The C4–C5 π bond order in the pentadienyl radical from energy bounds alone

The pentadienyl radical, C₅H₇, is the planar all-trans zigzag CH₂–CH–CH–CH–CH₂, numbered 1 to 5 in that order. Its chain bonds lie in the yz plane at ±30° to +y, with the even atoms towards +z, and all its angles are 120°. Its bonds, and their symmetric copies, are C1–C2 = 1.37, C2–C3 = 1.42 and C–H = 1.09 Å. Ĥ is the Coulomb Hamiltonian of 5 π electrons (32 more are frozen) in 5 orbitals: π₁² π₂² π₃¹ of Hartree–Fock (ROHF) in cc-pVDZ, and the 2 virtual π combinations closest to the STO-3G space. Its rounded integrals define a finite-basis problem, not the continuum one. Energies are in mEh, with totals counted from E(ROHF) = −193.351 Eh. The spin-averaged Fock levels are π₁ −445 (25% each on C2 and C4), π₂ −360 (26% each on C1 and C5), π₃ −97 (57% on C3), π₄ 272 (26% each on C2 and C4) and π₅ 390 (25% each on C2 and C4). Percentages are uncertified weights of orbitals on atoms and, below, of vectors in excitations i → a of the ROHF determinant (only the largest are listed).

ψ is the lowest of 39 ²B₁ states (in C₂v), and A is the C4–C5 π bond order, ½(u†v + v†u) summed over spin, for their atomic p_x orbitals u and v, averaged over its C₂v images. Operators are projected on these states. Atomic orbitals are the valence STO-3G functions, projected on the active orbitals and Löwdin-orthogonalized. Enclose ⟨A⟩ in ψ from the concavity of the lowest energy of Ĥ + λA, using a sharp floor under the second level and these trial states, found anew at each λ in fixed orbitals: Ritz vectors in the Hartree–Fock determinant's Krylov spaces. Bounds are rounded outwards. Widths are taken from the printed bounds; other table entries, intermediate steps and diagnostics use unrounded values.

As exceptions, the worked example's bounds on ⟨A⟩, its δ, each λ* and ratios quoted in the text come from the printed numbers. The Ritz bound U is rounded up, and Temple's L down.

Shell by shell, ROHF gives 2×0.1920 (π₁) + 2×0.2499 (π₂) − 0.0087 (π₃) ≈ 0.875. A's spectrum lies between A₋ = −1 and A₊ = 1. With ψ as a trial state, the lowest ²B₁ level of Ĥ + λ(A − 0.88) obeys E₀(λ) ≤ E₀(0) + λ(⟨A⟩ − 0.88). So ⟨A⟩ is enclosed by a Ritz bound U ≥ E₀(0) and Temple's L = E − σ²/(β − E) ≤ E₀(±λ), where E and σ are a trial state's mean energy and spread. β is the second level (at λ = 0, 53% π₁ → π₃) rounded down, and is proved by an untimed Cholesky factorization after lifting the lowest state. λ is in mEh.

Krylov 4 (4 functions) has U = −61.11. At λ = 100, L = −73.097 − 30.863²/(92 + 73.097) ≈ −78.87, so ⟨A⟩ ≥ 0.88 + (−78.87 + 61.11)/100 ≈ 0.70. At λ = −100, L = −54.122 − 12.877²/(152 + 54.122) ≈ −54.93, so ⟨A⟩ ≤ 0.88 + (−61.11 + 54.93)/100 ≈ 0.82.
λ | E | σ | β | L | ⟨A⟩
−500 | −54.22 | 28.2 | 274 | −56.65 | ≤ 0.88
−200 | −50.65 | 12.6 | 183 | −51.34 | ≤ 0.84
−100 | −54.12 | 12.9 | 152 | −54.93 | ≤ 0.82
−50 | −57.10 | 15.7 | 136 | −58.38 | ≤ 0.83
−20 | −59.37 | 18.1 | 127 | −61.13 | ≤ 0.89
0 | −61.11 | 19.9 | 121 | −63.29 | –
20 | −63.05 | 21.9 | 115 | −65.75 | ≥ 0.64
50 | −66.37 | 25.1 | 106 | −70.03 | ≥ 0.70
100 | −73.10 | 30.9 | 92 | −78.87 | ≥ 0.70
200 | −91.99 | 42.3 | 63 | −103.56 | ≥ 0.66
500 | −209.24 | 61.6 | −76 | −237.76 | ≥ 0.52

Summed over excited states, the uncertified curvature −E₀″(0) is χ = 2×0.191²/184 (53% π₁ → π₃) + 2×0.163²/643 (39% π₁ π₂ → π₃ π₄) + 2×0.104²/794 (26% π₂² → π₄²) + 2×0.0837²/902 (21% π₁ π₂ → π₄ π₅) + … ≈ 0.000572. If the uncertainty δ = U − L(0) = 2.18 and χ stayed constant, ±λ would give a width of 2δ/λ + χλ, which is least, 0.10, at λ* = √(4.36/0.000572) ≈ 87. Of the actual 0.12, rounding aside, about 50% comes from curvature, 35% from the errors of L and the rest from the error of U. Upper bounds E cannot replace L: doing so at λ = ±20 would claim [0.7830, 0.7929], and miss the true 0.7773.

For each trial space, trying round λ in a range set by λ*, the excitation gap and A's spread, and with the width in units of 0.0980, the distance from ROHF's 0.8753 to the uncertified true 0.7773:
trial | dimension | ms each | δ | λ* | best λ tried | lower | upper | width
ROHF | 1 | <0.1 | 320 | 1100 | 200, −1000 | A₋ | A₊ | 20
Krylov 2 | 2 | <0.1 | 34 | 340 | 200, −500 | 0.42 | 0.92 | 5.1
Krylov 4 | 4 | 0.1 | 2.2 | 87 | ±100 | 0.70 | 0.82 | 1.2
Krylov 6 | 6 | 0.2 | 0.32 | 33 | ±50 | 0.753 | 0.795 | 0.43
Krylov 8 | 8 | 0.2 | 0.0078 | 5.2 | ±5 | 0.7742 | 0.7803 | 0.062

From Krylov 4 to Krylov 8, δ shrinks 280-fold and the width 20-fold. The ROHF value, 0.87527, is first excluded by Krylov 4, and Krylov 8 proves that correlation in this space lowers ⟨A⟩ by 0.0949 to 0.1011. Of the uncertified shift, −0.0980, changes of occupation (chiefly π₁ −0.064, π₂ −0.094, π₃ +0.004, π₄ +0.095 and π₅ +0.059) supply −0.0703. The other −0.0277 is off-diagonal, A_pq times the density matrix, with its largest terms from π₁–π₃ (2×0.112×(−0.0680) ≈ −0.015) and π₃–π₅ (2×0.121×(−0.0517) ≈ −0.013).

Varying C1–C2, with new orbitals, Krylov 8 gives:
C1–C2 | ROHF value | β − U | δ | λ | lower | upper
1.20 Å | 0.926 | 228 | 0.0055 | ±5 | 0.8617 | 0.8655
1.37 Å | 0.875 | 183 | 0.0078 | ±5 | 0.7742 | 0.7803
1.50 Å | 0.805 | 169 | 0.0071 | ±5 | 0.6894 | 0.6962
1.60 Å | 0.752 | 166 | 0.0074 | ±5 | 0.6241 | 0.6315

So ⟨A⟩ falls at each step from 1.20 Å to 1.60 Å.